Ground-space overlaps and the gap of a 5-state chain with a matrix-product ground state

On an infinite chain with the states |0⟩, |1⟩, |2⟩, |3⟩, |4⟩, Ω has amplitudes ⋯A(s₁)A(s₂)⋯, where
A(0) = [[2,0,0], [0,2,0], [0,0,−2]]
A(1) = [[0,0,2], [−2,0,0], [0,−1,0]]
A(2) = [[0,2,0], [0,0,−1], [1,0,0]]
A(3) = [[0,1,0], [0,0,1], [1,0,0]]
A(4) = [[2,0,0], [0,−2,0], [0,0,2]]
In H = Σhᵢ, each h projects 2 adjacent sites on the kernel of their density matrix in Ω. Bound the bulk gap Δ.

All bounds are rounded outwards (lower ones down, upper ones up). Percentages come from the printed bounds.

The entries of A(s₁)A(s₂) give the 2-site states that occur in Ω:
(1,1): 4|00⟩ + 4|04⟩ + 2|12⟩ + 2|13⟩ − 4|21⟩ − 2|31⟩ + 4|40⟩ + 4|44⟩
(1,2): 4|02⟩ + 2|03⟩ − 2|11⟩ + 4|20⟩ − 4|24⟩ + 2|30⟩ − 2|34⟩ + 4|42⟩ + 2|43⟩
(1,3): 4|01⟩ − 4|10⟩ + 4|14⟩ − 2|22⟩ + 2|23⟩ − |32⟩ + |33⟩ + 4|41⟩
(2,1): −4|01⟩ − 4|10⟩ − 4|14⟩ − |22⟩ − |23⟩ + |32⟩ + |33⟩ + 4|41⟩
(2,2): 4|00⟩ − 4|04⟩ − 4|12⟩ − 2|13⟩ + |21⟩ − |31⟩ − 4|40⟩ + 4|44⟩
(2,3): −2|02⟩ + 2|03⟩ − 4|11⟩ + 2|20⟩ − 2|24⟩ − 2|30⟩ + 2|34⟩ + 2|42⟩ − 2|43⟩
(3,1): −2|02⟩ − 2|03⟩ + 2|11⟩ + 2|20⟩ + 2|24⟩ + 2|30⟩ + 2|34⟩ + 2|42⟩ + 2|43⟩
(3,2): 2|01⟩ − 2|10⟩ + 2|14⟩ + 2|22⟩ + |23⟩ + 2|32⟩ + |33⟩ − 2|41⟩
(3,3): 4|00⟩ − 4|04⟩ + |12⟩ − |13⟩ + 2|21⟩ + 2|31⟩ − 4|40⟩ + 4|44⟩
They span 9 of 25 dimensions. Products of length 2 span all 3×3 matrices and 3 sites have exactly 9 zero-energy states. So on any longer stretch those differ only by their end indices, and Ω is the infinite chain's only one.

Lower bounds. Let εₘ be the least nonzero level of m consecutive terms with open ends. Terms more than 1 apart commute, so their products are ≥ 0, and ‖h‖ ≤ 1. Squaring the block and adding its translates, as Knabe did, then gives Δ ≥ (mεₘ − 1)/(m − 1), which no length below makes positive. A semidefinite program also finds a γ for which H² − γH splits into positive m-term pieces and positive distant products, so Δ ≥ γ.
m | largest matrix | εₘ ≥ | unknowns in the program | γ | seconds
2 | 42 | 0.1141 | 51 | fails (≈ −0.40) | 0.07
3 | 209 | 0.1186 | 2301 | 0.0262 | 6

The transfer map E(X) = ΣA(s)XA(s)ᵀ is [[8,5,4], [4,8,2], [2,1,8]] on X₁₁,X₂₂,X₃₃ and [[0,−1,−4], [2,−8,0], [3,−2,0]] on X₁₂,X₂₃,X₃₁ (likewise transposed). From (x − 14)(x² − 10x + 22)(x³ + 8x² + 14x + 80)² = 0 its top eigenvalue is λ = 14, with left eigenvector L = diag(1, 1, 1) and right R = diag(17, 14, 8). The next in modulus is −7.55, so the correlation length is 1.62.

Inner products of n-site ground states are entries of Eⁿ, here block by block:
E²: [[92,84,74], [68,86,48], [36,26,74]]; [[−14,16,0], [−16,62,−8], [−4,13,−12]]
E³: [[1220,1206,1128], [984,1076,828], [540,462,788]]; [[32,−114,56], [100,−464,64], [−10,−76,16]]
They fix δ = ‖G_XY G_YZ − G_XYZ‖, where G projects on the zero-energy states of adjacent stretches X, Y, Z. Following Fannes, Nachtergaele and Werner, cover the chain by blocks XY of m terms, s = |X| = |Z| sites apart. Each is at least εₘ(1 − G), and those projectors add up to an operator with gap at least 1 − 2δ. Averaging over the s placements gives Δ ≥ (s/m)εₘ(1 − 2δ):
2+1+2 sites: δ ≤ 0.756, no bound
2+2+2 sites: δ ≤ 0.435, Δ ≥ (2/3)·0.1186·0.13 ≥ 0.0102
Nachtergaele's martingale method instead sorts an excitation by the leftmost site Z at which it leaves the ground space. If YZ has n sites and m terms, X is infinite and δ√n < 1, then Δ ≥ εₘ(1 − δ√n)²/m:
∞+2+1 sites: δ ≤ 0.402, δ√3 ≤ 0.697, Δ ≥ 0.1141·0.303²/2 ≥ 0.00523
∞+3+1 sites: δ ≤ 0.219, δ√4 ≤ 0.438, Δ ≥ 0.1186·0.562²/3 ≥ 0.0124

One site has density matrix [[156,0,0,0,−20], [0,114,0,0,0], [0,0,81,37,0], [0,0,37,39,0], [−20,0,0,0,156]]/546. A single mode Σₓe^(ikx)(Oₓ − ⟨O⟩)Ω is orthogonal to Ω, so Δ is at most its energy f/S, where f and S are the Fourier sums over all x of ⟨O₀†HOₓ⟩ and of the connected Cₓ = ⟨O₀†Oₓ⟩. Cₓ and S come from unrounded values. The 9 best distinct bounds from the |s⟩⟨t|, with k the best multiple of π/2 or π/3 for each O:
O | ⟨O⟩ | C₀, C₁, C₂ | f | k | S | Δ ≤
|0⟩⟨2| | 0 | 27/182, 31/1911, −0.00792 | 0.160 + 0.0331 cos k | π/2 | 0.165 | 0.970
|0⟩⟨3| | 0 | 1/14, −11/1911, −1/1029 | 0.0769 − 0.00375 cos k | π | 0.0911 | 0.886
|0⟩⟨4| | −10/273 | 0.284, 0.0803, 0.0193 | 0.3083 + 0.02282 cos k | 0 | 0.4966 | 0.667
|1⟩⟨0| | 0 | 2/7, 22/1911, −10/1029 | 0.279 + 0.0226 cos k | π/2 | 0.307 | 0.909
|1⟩⟨2| | 0 | 27/182, −44/1911, 61/7644 | 0.1511 + 0.01615 cos k | π | 0.2296 | 0.588
|1⟩⟨3| | 0 | 1/14, −2/273, 11/4116 | 0.070216 + 0.0083936 cos k | π | 0.10053 | 0.615
|1⟩⟨4| | 0 | 2/7, −50/1911, −0.00882 | 0.2789 − 0.01220 cos k | 2π/3 | 0.3223 | 0.885
|2⟩⟨1| | 0 | 19/91, −44/1911, 61/7644 | 0.2512 + 0.02002 cos k | π | 0.2900 | 0.798
|4⟩⟨0| | −10/273 | 0.284, 0.0803, 0.0193 | 0.319 + 0.0267 cos k | 0 | 0.497 | 0.696
Optimizing a plane wave of one tensor that replaces the A's on 1, 2, 3 sites (36, 180, 900 parameters, 7 s) gives Δ ≤ 0.0915, 0.0802, 0.0784 at k = π.

So 0.0262 ≤ Δ ≤ 0.0784, a width of 67% of the upper bound. Overlapping blocks reach 13% of the upper bound, and the martingale method 16%.